Contact forces on a line: energy bounds for ABCD with masses 2 : 1 : 2 : 2

Particles on a continuous line, at zero total momentum, have H = Σpᵢ²/2mᵢ − Σgᵢⱼ δ(xᵢ − xⱼ), with ħ = 1, masses m_A = 2, m_B = 1, m_C = 2 and m_D = 2, and couplings g_AB = 1, g_AC = 2, g_AD = 0, g_BC = −1, g_BD = 3 and g_CD = 4. Bound the bottom E of the spectrum of ABCD, and test its stability.

Bounds given as decimals are rounded outwards (lower ones down, upper ones up), and decimal values of ε down. Percentages come from the printed numbers.

Pairs. If the kinetic energy is shared out as Σaᵢⱼpᵢⱼ², with pᵢⱼ conjugate to xᵢ − xⱼ, each attractive pair contributes at least −g²/4a. With μ the reduced mass, the naive a = 1/(6μ) drops the pairs' overall motion, and Hall and Post's a = (mᵢ + mⱼ)/(2μΣm) does not. Their optimized version also mixes spectators' momenta into each pᵢⱼ (particles are numbered alphabetically). Percentages are gaps to the best upper bound, relative to its size.
The attractive pairs AB, AC, BD and CD get a = (1/4, 1/6, 1/4, 1/6) and E ≥ −1 − 6 − 9 − 24 = −40 (198%), or a = (9/28, 2/7, 9/28, 2/7) and E ≥ −7/9 − 7/2 − 7 − 14 = −455/18 (88%). With p₁₂ = (p₁ − p₂)/2 + (67/752)p₃ + (59/1504)p₄, p₁₃ = (p₁ − p₃)/2 − (40/229)p₂ − (74/229)p₄, p₂₄ = (p₂ − p₄)/2 − (263/1096)p₁ − (399/1096)p₃ and p₃₄ = (p₃ − p₄)/2 + (31/386)p₁ − (22/193)p₂, the shares can be a = (0.2349, 0.3669, 0.6024, 0.4767), rounded down, and E ≥ −15.92 (19%).

Orderings. Cut space into the orderings of the particles, and split each contact's g into shares y and y′ for the two orderings that meet there. In one ordering, give the particles numbers u that step up by y from left to right. Completing the squares |∂ᵢΨ + 2mᵢuᵢΨ|², with Σmu shifted to 0, absorbs those shares and leaves the energy ε = −2[Σmu² − (Σmu)²/Σm], so E ≥ min ε. One choice is y = g/2. Another is Barta's, 2mᵢuᵢ = −∂ᵢ ln ψ for ψ = exp(−Σκᵢⱼ|xᵢ − xⱼ|) with κ = μg, and then ε is ψ's local energy. Mirror images are counted together.
Here κ = 2/3 (AB), 2 (AC), 0 (AD), −2/3 (BC), 2 (BD) and 4 (CD).
ordering | ε for y = g/2 | 2mu from ψ | its ε
ABCD | −75/7 | −8/3, −2/3, −8/3, 6 | −115/9
ABDC | −251/7 | −8/3, −2/3, −2, 16/3 | −91/9
ACBD | −59/7 | −8/3, −4/3, −2, 6 | −119/9
ACDB | −251/7 | −8/3, −4/3, 2, 2 | −47/9
ADBC | −5 | −8/3, −6, 10/3, 16/3 | −211/9
ADCB | −83/7 | −8/3, −6, 20/3, 2 | −215/9
BACD | −171/7 | −2, −4/3, −8/3, 6 | −119/9
BADC | −13 | −2, −4/3, −2, 16/3 | −95/9
BCAD | −19/7 | −2, −20/3, 8/3, 6 | −215/9
BDAC | −59/7 | −2, −2, −4/3, 16/3 | −95/9
CABD | −131/7 | −16/3, 4/3, −2, 6 | −167/9
CBAD | −3/7 | −16/3, −10/3, 8/3, 6 | −211/9
Halving is limited by ABDC, where u = (0, 1/2, 2, 4) and E ≥ −2[161/4 − (25/2)²/7] = −251/7 (167%). Barta's choice is limited by ADCB, and gives E ≥ −215/9 (78%).

Best shares. Maximizing min ε, with y + y′ ≥ g at each contact, is a convex problem, whose solution is rounded here. The last column compares its multipliers with the orderings' probabilities in the best one-term trial state, each rounded so that they add up to 1.
ordering | y | ε | probability
ABCD | 0.46, −0.31, 2.17 | −13.72 | 0.076 / 0.081
ABDC | 0.13, 0.44, 1.83 | −13.85 | 0.077 / 0.089
ACBD | 0.61, −0.69, 2.42 | −13.73 | 0.067 / 0.065
ACDB | 0.26, 1.64, 0.58 | −13.80 | 0.134 / 0.170
ADBC | −0.58, 2.56, −0.52 | −13.72 | 0.057 / 0.045
ADCB | −0.52, 2.36, −0.48 | −13.76 | 0.136 / 0.109
BACD | 0.54, 0.14, 1.95 | −13.75 | 0.107 / 0.110
BADC | 0.87, −0.19, 2.05 | −13.76 | 0.109 / 0.119
BCAD | −0.55, 1.86, 0.52 | −13.81 | 0.072 / 0.056
BDAC | 0.95, 0.19, 1.74 | −13.76 | 0.089 / 0.096
CABD | 1.39, −0.94, 2.05 | −13.79 | 0.048 / 0.037
CBAD | −0.45, 1.94, 0.58 | −13.72 | 0.028 / 0.023
So E ≥ −13.85, and with six decimals in y, E ≥ −13.77 (2.6%, 0.1 s).

Upper bounds. The state exp(−Σ c × gap between neighbours) is continuous if each rate c depends only on the two groups that the gap separates, and an ordering then has weight Π1/c, as does its mirror image.
Barta's ψ has c = 8/3 (A|BCD), 2 (B|ACD), 16/3 (C|ABD), 6 (D|ABC), 10/3 (AB|CD), 4 (AC|BD) and 26/3 (AD|BC), and the weighted mean of its ε gives E ≤ −12.82. Rates (3.1, 2.3, 5.5, 6, 4, 5, 7.8) give −13.23, and a sum of six such terms gives −13.42 (3.8 s).

Result. The same method bounds the fragments, whose energies are the break-up thresholds. For the whole cluster, −13.77 ≤ E ≤ −13.42. The thresholds obey E(ACD) ≥ −10.49, E(BCD) ≥ −10.23, E(CD) + E(AB) ≥ −8.34 and E(BD) + E(AC) ≥ −5.00, and the rest are no lower than the last, so ABCD is stable by at least 2.9.